Stability against breakup of charges (−2, +3, +3, −4) of masses (5, 2, 2, 1)

Four point charges move in continuous three-dimensional space, with H = Σ pᵢ²/2mᵢ + Σᵢ<ⱼ qᵢqⱼ/rᵢⱼ and ħ = 1. Particles 1 to 4 have charges −2, +3, +3, −4 and masses 5, 2, 2, 1. E is the bottom of the spectrum, at zero total momentum, with identical particles symmetric in space. Labels such as 12 name groups of particles. Is there a bound state, and by how much?

All bounds are rounded outwards (lower ones down, upper ones up). Percentages come from the printed numbers and, except the first trial function's, are rounded down.

By the HVZ theorem the continuum starts at the lowest breakup into two fragments. A trial energy proves binding only against lower bounds on those. A fragment with no attraction counts as 0, and a pair with attraction −g/r and ν = 1/mᵢ + 1/mⱼ has −g²/(2ν). Triples are bounded below by a verified local energy (Barta) or by their pairs. Upper bounds come from Gaussians or from their own breakups. Rounded outwards:
12, 13: g = 6, ν = 0.7, energy [−25.715, −25.714]
24, 34: g = 12, ν = 1.5, energy −48
123: [−25.761, −25.714], not shown to be below its pair 12
124, 134: [−48.081, −48.000], not shown to be below its pair 24
234: [−60.365, −60.209], at least 25% below its pair 24

The breakups, up to symmetry, are:
fragments | their charges | energy
12 + 34 | +1, −1 | [−73.715, −73.714]
234 + 1 | +2, −2 | [−60.365, −60.209]
124 + 3 | −3, +3 | [−48.081, −48.000]
123 + 4 | +4, −4 | [−25.761, −25.714]
14 + 23 | −6, +6 | 0
The lowest is 12 + 34. If the lowest breakup has oppositely charged fragments, their 1/r tail binds them. Here every breakup is of that type. So the system is bound whatever a trial function gives.

A first trial function is exp(−Σ aᵢⱼrᵢⱼ²), with a₁₂ = a₁₃ = 8.5, a₂₄ = a₃₄ = 9.0 and the rest zero. Its kinetic energy is (3/2)Σaν ≈ (3/2)(2 × 8.5 × 0.7 + 2 × 9.0 × 1.5) ≈ 58.4. Each ⟨1/r⟩ is √(8/(πΩ)), where Ω is the pair's resistance in a network of conductances aᵢⱼ: Ω₁₂ = Ω₁₃ = 0.08739, Ω₁₄ = 0.1144, Ω₂₃ = 0.1143, Ω₂₄ = Ω₃₄ = 0.08413. The potential energy is −12 × 5.398 + 8 × 4.718 + 9 × 4.720 − 24 × 5.502 ≈ −116.6. The total, about −58.2, is 21% short of −73.715.

Sums of such Gaussians, symmetrized and with every aᵢⱼ locally optimized as a random search adds terms, under a growing cap on their widths, give in ball arithmetic the upper bounds U. Margins are relative, and rounded down.
Gaussians | U | margin below −73.715 | seconds
1 | −65.5 | −11.2% | 0.03
3 | −75.3 | 2.15% | 0.1
8 | −78.8 | 6.89% | 0.3
20 | −79.820 | 8.28% | 1.0
60 | −80.051 | 8.59% | 3.0
200 | −80.068 | 8.61% | 16

U first passes −73.715 with three Gaussians. The system is bound, by at least 6.35. A separate splitting of H into triples gives E ≥ −89.04, so the binding energy is at most 15.4.

In the last trial state (⟨1/r⟩ is rounded so as to raise the energy, and ⟨r⟩ is uncertified):
pairs | qᵢqⱼ | ⟨1/r⟩ | ⟨r⟩ | ⟨r⟩ of the pair alone
12, 13 | −6 | 6.3290 | 0.246 | 0.175
14 | +8 | 4.0854 | 0.317 | –
23 | +9 | 4.0587 | 0.316 | –
24, 34 | −12 | 6.3916 | 0.246 | 0.188